Rabi model with a Kerr term: lowest level of a sector

A doublet (σz = ±1, σ₊ = σ₋† = |↑⟩⟨↓|) couples to an untruncated oscillator a. In units of a's quantum,
H = a†a + σz + 0.5a†²a² + 1.5(a + a†)(σ₊ + σ₋).
Enclose the lowest energy E among the states that H connects to |0,↑⟩ (no quanta).

Bounds are rounded outwards (lower ones down, upper ones up). Gaps, misses and percentage errors come from the printed numbers.

aσ₋ annihilates |0,↑⟩, and a†σ₋ and a†σ₊ alternately generate |0,↑⟩, |1,↓⟩, |2,↑⟩, |3,↓⟩, |4,↑⟩, …. In this chain d(n) = ⟨n|H|n⟩ and β(n) = ⟨n−1|H|n⟩², counting sites from 0.
|2j,↑⟩: d(2j) = 2j + 1 + 0.5(2j)(2j−1) = 2j² + j + 1, β(2j) = 2.25(2j).
|2j+1,↓⟩: d(2j+1) = (2j+1) − 1 + 0.5(2j+1)(2j) = 2j² + 3j, β(2j+1) = 2.25(2j+1).
Thus d = 1, 0, 4, 5, 11, 14, 22, 27, … and β = 0, 2.25, 4.5, 6.75, 9, 11.25, 13.5, 15.75, ….

For any weight q > 0, a link can lower the energy by at most qψ(n)² + (β/q)ψ(n−1)², by a completed square. So H ≥ diag R, with R(n) = d(n) − q(n) − β(n+1)/q(n+1) and q(0) = 0. The weights q(2j) = 2(2j) and q(2j+1) = 2j+1 give
R(2j) = 2j² + j + 1 − 2(2j) − 2.25 = 2j² − 3j − 1.25,
R(2j+1) = 2j² + 3j − (2j+1) − 1.125 = 2j² + j − 2.125.
So R = −1.25, −2.125, −2.25, 0.875, 0.75, … and E ≥ R(2) = −2.25.

Now keep sites 0 to 5 exact. For the tail, q(2j) = 1.5(2j) and q(2j+1) = 1.5(2j+1) give
R(2j) = 2j² + j + 1 − 1.5(2j) − 1.5 = 2j² − 2j − 0.5,
R(2j+1) = 2j² + 3j − 1.5(2j+1) − 1.5 = 2j² − 3.
Beyond site 5, R(n) ≥ R(6) = 11.5 ≥ x = −1.778, so there the pivots of H − x, eliminated inwards by p(n) = d(n) − x − β(n+1)/p(n+1), are at least q(n). From q(6) = 9, rounding down:
p(5): 15.778 − 13.5/9 → 14.278
p(4): 12.778 − 11.25/14.278 → 11.99
p(3): 6.778 − 9/11.99 → 6.027
p(2): 5.778 − 6.75/6.027 → 4.658
p(1): 1.778 − 4.5/4.658 → 0.811
p(0): 2.778 − 2.25/0.811 → 0.003
All are positive, so E ≥ −1.778. The state ψ = (11, −20, 9, −4, 1) has Σψ² = 619 and Σdψ² = 121 + 324 + 80 + 11 = 536, and the links subtract 2(220√2.25 + 180√4.5 + 36√6.75 + 4√9) ≥ 1634.73, so ⟨H⟩ ≤ (536 − 1634.73)/619 ≤ −1.775.

The coupling lowers the level by S = d(1) − E ≈ 1.78. Each row is a separate certificate, whose pivots keep more digits than the worked ones.
last site kept | lower (pivots) | upper (chain cut there) | gap/S | time
1 | −2.21 | −1.08 | 0.63 | 3 ms
2 | −1.84 | −1.64 | 0.11 | 2 ms
3 | −1.799 | −1.760 | 0.022 | 3 ms
4 | −1.7779 | −1.7755 | 0.0013 | 3 ms
6 | −1.7766240 | −1.7766210 | 1.7e-6 | 3 ms
7 | −1.776622124 | −1.776622066 | 3.3e-8 | 3 ms

The bound −2.25 misses by 27% of S, of which 75% is ⟨R⟩ − R(2) and 25% the dropped squares. Uncertified, ⟨a†a⟩ ≈ 1.00 and ⟨σz⟩ ≈ −0.349.

Second-order perturbation theory about site 1 gives 0 − 2.25/1 − 4.5/4 ≈ −3.375, which is too low by 90% of S. Without the even links (rotating-wave approximation) the lowest level is in the pair |0,↑⟩, |1,↓⟩, at 0.5 − √(0.5² + 2.25) ≈ −1.0811, which is too high by 39% of S.

With the couplings scaled by λ, new round weights, and the miss and S taken from each row's upper bound:
λ | bound from the least R | E | its miss/S
0.25 | −0.2188 | [−0.1870, −0.1869] | 17%
0.5 | −0.750 | [−0.611, −0.610] | 23%
1.5 | −3.875 | [−3.240, −3.239] | 20%
2 | −5.600 | [−4.955, −4.954] | 13%
3 | −10.10 | [−9.01, −9.00] | 12%